Replacing the long-range repulsion in a 12-dot piece of the square lattice by a short-range lower bound

The dots, with one orbital each, lie on a square grid:

 1   2   3       4   5
     6   7   8   9  10
                11  12

The 14 nearest-neighbour bonds are 1–2–3, 4–5, 6–7–8–9–10, 11–12, 2–6, 3–7, 4–9, 5–10, 9–11 and 10–12. The Hamiltonian is H = −t Σ hᵢⱼ + U Σ nᵢ↑nᵢ↓ + Σ Vᵢⱼnᵢnⱼ, where hᵢⱼ = Σσ (c†ᵢσ cⱼσ + h.c.) hops along a bond. Here t = 1 and U = 4, so energies are in units of t. The last sum has each pair of dots once. At r spacings apart, Vᵢⱼ is 1/r rounded to 0.01.

E₀ is the lowest energy of this finite extended Hubbard model with four electrons. How much of the repulsion can a short-range model keep, while staying below it as an operator?

Bounds are rounded outwards (lower ones down, upper ones up), and the uniform repulsion W is rounded down. Errors come from the printed numbers.

Up to one-body terms the repulsion is ½Σᵢⱼ Vᵢⱼnᵢnⱼ, with Vᵢᵢ = U. Some of its rows are:
dot 1: 4.00, 1.00, 0.50, 0.25, 0.20, 0.71, 0.45, 0.32, 0.24, 0.20, 0.22, 0.19
dot 2: 1.00, 4.00, 1.00, 0.33, 0.25, 1.00, 0.71, 0.45, 0.32, 0.24, 0.28, 0.22
dot 3: 0.50, 1.00, 4.00, 0.50, 0.33, 0.71, 1.00, 0.71, 0.45, 0.32, 0.35, 0.28
dot 4: 0.25, 0.33, 0.50, 4.00, 1.00, 0.32, 0.45, 0.71, 1.00, 0.71, 0.50, 0.45
dot 5: 0.20, 0.25, 0.33, 1.00, 4.00, 0.24, 0.32, 0.45, 0.71, 1.00, 0.45, 0.50
dot 6: 0.71, 1.00, 0.71, 0.32, 0.24, 4.00, 1.00, 0.50, 0.33, 0.25, 0.32, 0.24

Put xᵢ = nᵢ − ρᵢ, with ρ = (0.24, 0.52, 0.35, 0.24, 0.28, 0.38, 0.43, 0.15, 0.43, 0.43, 0.26, 0.29) rounded from the density of H's numerical ground state and adjusted so that Σxᵢ = 0; all eigenvalues below are on such neutral vectors. If V − W is positive semidefinite on them, dropping ½x·(V − W)x can only lower the energy. This is Onsager's argument, and it leaves the repulsion W and a one-body potential. The simpler model's ground state, tried in the full H, also gives an upper bound. A uniform on-site W can be as large as V's least eigenvalue, 2.595, whose charge pattern is (0.02, 0.01, −0.01, −0.29, 0.29, −0.06, 0.17, −0.24, 0.58, −0.48, −0.29, 0.29). With W = 2.59, the dropped term's mean in H's numerical ground state is spread over V's eigenvectors as follows.

eigenvalue v | ⟨x²⟩ along it | ½(v − 2.59)⟨x²⟩
2.595 | 0.3384 | 0.001
2.663 | 0.3785 | 0.014
2.804 | 0.2954 | 0.032
2.948 | 0.2643 | 0.047
3.024 | 0.3268 | 0.071
3.113 | 0.2551 | 0.067
3.287 | 0.3037 | 0.106
3.488 | 0.2406 | 0.108
4.058 | 0.2039 | 0.150
4.115 | 0.1905 | 0.145
5.929 | 0.0253 | 0.042

A small semidefinite program then chooses, for each of three ranges, a W that is positive semidefinite on neutral vectors and makes that mean nearly least, and V − W ⪰ 0 is checked exactly after rounding. The longest-ranged W is not shown. The table has each entry where some W isn't 0.

dot or pair | V | W on-site | W up to one bond
1 | 4.00 | 3.29 | 3.30
2 | 4.00 | 2.43 | 3.10
3 | 4.00 | 2.91 | 3.26
4 | 4.00 | 2.59 | 3.22
5 | 4.00 | 2.85 | 3.45
6 | 4.00 | 2.93 | 3.09
7 | 4.00 | 2.42 | 3.18
8 | 4.00 | 2.82 | 2.78
9 | 4.00 | 2.42 | 3.01
10 | 4.00 | 2.40 | 2.92
11 | 4.00 | 2.70 | 3.27
12 | 4.00 | 2.81 | 3.45
1–2 | 1.00 | 0 | 0.30
2–3 | 1.00 | 0 | 0.30
2–6 | 1.00 | 0 | 0.12
3–7 | 1.00 | 0 | 0.27
4–5 | 1.00 | 0 | 0.43
4–9 | 1.00 | 0 | 0.26
5–10 | 1.00 | 0 | 0.28
6–7 | 1.00 | 0 | 0.28
7–8 | 1.00 | 0 | 0.22
8–9 | 1.00 | 0 | 0.27
9–10 | 1.00 | 0 | 0.02
9–11 | 1.00 | 0 | 0.23
10–12 | 1.00 | 0 | 0.29
11–12 | 1.00 | 0 | 0.48

Each interacting model's energy is certified by Cholesky factorization in every spin sector, in about 1.9 s. The best determinant found, which breaks spin symmetry with |n↑ − n↓| up to 0.21, gives −5.294, which is 0.458 above the last row's upper bound. Errors are measured from that bound, as shares of this correlation energy.

W | largest eigenvalue of V − W | dropped term's mean in H's state | Σ⟨nᵢ↑nᵢ↓⟩ in the simpler model | E₀ ≥ | E₀ ≤ | lower bound's error
none (Hartree) | 5.93 | 4.437 | 0.34 | −10.567 | −5.185 | 1051%
uniform on-site | 3.34 | 0.783 | 0.17 | −6.567 | −5.717 | 178%
on-site | 3.25 | 0.656 | 0.17 | −6.438 | −5.720 | 150%
up to one bond | 2.23 | 0.201 | 0.15 | −5.962 | −5.743 | 46%
up to two bonds | 1.24 | 0.089 | 0.14 | −5.843 | −5.751 | 20%
all of V | 0.00 | 0.000 | 0.14 | −5.753 | −5.752 | –

Cutting V off in the fluctuations x, while keeping the one-body potential, isn't safe. Taking U alone or U and the bonds' Vᵢⱼ as W leaves least eigenvalues of −1.41 and −1.23 in V − W, and gives energies of about −4.565 and −5.467, both above E₀.